TM gap above band 2 of a hexagonal photonic crystal of round rods, with plane group p6mm

Light in the plane of an infinite crystal obeys −∇²E = (2πν)² εE, for the field perpendicular to the plane, where ν is 1 over the vacuum wavelength. The cell is spanned by two unit vectors 120° apart. With centres in fractional coordinates, ε = 12 in discs of radius 0.12 centred at (1/3, 2/3) and (2/3, 1/3); and ε = 1 elsewhere. Bound max ν₂(k) and min ν₃(k) over the Brillouin zone.

Bounds, including that on |k|, are rounded outwards (lower ones down, upper ones up). So are the percentages that bound gap/midgap, which come from the printed bounds on ν.

Wave vectors are listed in the reciprocal basis, so exp(2πi G·r) is periodic for integers G = (h, j), and |G|² = (4/3)[h² + hj + j²]. The discs fill f = 2×π×0.12²/(√3/2) ≈ 0.10447 of the cell. So ε has mean 2.149 and Fourier coefficients 11 × f F S, where F = 2J₁(x)/x at x = 2π|G| × radius, and S is the mean of exp(−2πi G·r) over the centres. These are the first few, with each entry calculated from unrounded values:

G | G² | x | F | S | coefficient
(1, 0) | 4/3 | 0.87 | 0.908 | −0.5 | −0.522
(1, 1) | 4 | 1.51 | 0.741 | 1 | 0.852
(2, 0) | 16/3 | 1.74 | 0.666 | −0.5 | −0.383
(2, 1) | 28/3 | 2.30 | 0.468 | −0.5 | −0.269
(3, 0) | 12 | 2.61 | 0.358 | 1 | 0.411
(2, 2) | 16 | 3.02 | 0.221 | 1 | 0.254
(3, 1) | 52/3 | 3.14 | 0.182 | −0.5 | −0.105

Write [g] for a function's matrix in the kept plane waves. Ritz's method, with [ε], gives upper bounds. By Cauchy–Schwarz, multiplication by a positive g is at least the operator that is [1/g]⁻¹ on those waves and 0 on the rest. Apply that to g = c − ε, with a constant c > 12. The omitted waves then decouple and see ε = c. So replacing [ε] by c − [1/g]⁻¹ gives lower bounds, so long as each omitted wave has |k + G|² ≥ cν².

For example, at k = (1/2, 0) keep the two waves with |k + G|² = 1/3, the next having 1. The better standing wave puts 0.1045 + 0.0474 of its square in the discs, so ν₁² ≤ (1/3)/(0.1519×12 + 0.8481×1), or ν₁ ≤ 0.354. For ν = 0.249, c ≈ 16.13, and the replacement's larger eigenvalue is c − 1/(0.1519×0.24213 + 0.8481×0.066094) ≈ 5.358, at most |k|²/ν² ≈ 5.376. So ν₁ ≥ 0.249 there.

Symmetry and time reversal leave 1/12 of the zone, a triangle with corners Γ = (0, 0), M = (1/2, 0) and K = (1/3, 1/3). There |k| ≤ 0.667, so c = (least omitted |G| − 0.667)²/0.82², rounded down, serves up to ν = 0.82. Where a coarse search puts the edges:

waves | next G² | c | ν₂ at Γ | ν₃ at K | time
13 | 16/3 | 4.01 | ≤ 0.503, no lower bound | ≤ 0.630, no lower bound | 4 ms
43 | 52/3 | 18.1 | [0.442, 0.468] | [0.587, 0.621] | 11 ms
121 | 48 | 58.3 | [0.4620, 0.4658] | [0.6136, 0.6165] | 35 ms
349 | 388/3 | 170 | [0.46477, 0.46545] | [0.61563, 0.61617] | 0.4 s

With 349 waves, the symmetry points and corners have:

k | vacuum ν² | ν₂ | ν₃
Γ | 0, 4/3 (×6) | [0.464, 0.466] | [0.771, 0.772]
M | 1/3 (×2), 1 (×2) | [0.379, 0.380] | [0.656, 0.657]
K | 4/9 (×3) | [0.366, 0.368] | [0.615, 0.617]

The quadratic form is convex in k. So on a triangle, the top Ritz value in the centre's two lowest states is greatest at a corner, and bounds ν₂ from above. Five triangles give ν₂ ≤ 0.4697:

corners | its ν there
Γ, (1/8, 0), (1/12, 1/12) | 0.4697, 0.4612, 0.4603
(1/12, 1/12), (1/4, 0), (1/6, 1/6) | 0.4621, 0.4470, 0.4400
(1/8, 0), (1/4, 0), (1/12, 1/12) | 0.4612, 0.4473, 0.4604
(1/6, 1/6), M, K | 0.4543, 0.3958, 0.3962
(1/4, 0), M, (1/6, 1/6) | 0.4483, 0.3937, 0.4481

For ν₃, take the lower-bound form, replace it by its tangent in k at the centre, and add a large penalty, of rank two, on its own two lowest states there. The least eigenvalue is then at most ν₃², and concave in k, so it's least at a corner. Five triangles give ν₃ ≥ 0.5771:

corners | its ν there
Γ, M, (1/6, 1/6) | 0.7285, 0.5771, 0.6830
(1/6, 1/6), (1/3, 1/12), (1/4, 1/4) | 0.6838, 0.6582, 0.6310
(1/4, 1/4), (1/3, 1/12), K | 0.6351, 0.6496, 0.5921
(1/3, 1/12), (5/12, 1/6), K | 0.6479, 0.6318, 0.5916
(1/3, 1/12), M, (5/12, 1/6) | 0.6564, 0.6503, 0.6280

Now bisect the worst cell repeatedly, each half keeping its parent's bound if that is better.

triangles | max ν₂ ≤ | min ν₃ ≥ | gap/midgap ≥ | time
1 + 1 | 0.5324 | 0.5355 | 0.5% | 0.1 s
5 + 5 | 0.4697 | 0.5771 | 20.5% | 0.7 s
20 + 20 | 0.4655 | 0.6154 | 27.7% | 2.9 s
20 + 80 | 0.4655 | 0.6156 | 27.7% | 9.2 s

So 0.4655 < ν < 0.6156 has no TM mode. Conversely ν₂ ≥ 0.46477 at Γ and ν₃ ≤ 0.61617 at K, which encloses both edges and limits the ratio to 28.1%. Before rounding, the cutoff's uncertainty in those two levels makes up nearly all of the enclosures' combined width. Those two Ritz states hold 94% and 24% of their electric energy where ε = 12.

TE modes fill this gap: band 1 runs from 0 at Γ to above 0.566 at K and band 2 runs from below 0.545 at M to above 0.819 at Γ.

With 151 waves and other sizes:

radius | max ν₂ | min ν₃
0.105 | [0.495, 0.502] | [0.635, 0.639]
0.115 | [0.471, 0.477] | [0.621, 0.625]
0.125 | [0.451, 0.456] | [0.603, 0.608]
0.135 | [0.434, 0.438] | [0.582, 0.587]

Raising ε anywhere lowers every frequency, so 0.502 < ν < 0.582 stays free of TM modes even if each radius errs independently by up to 0.015.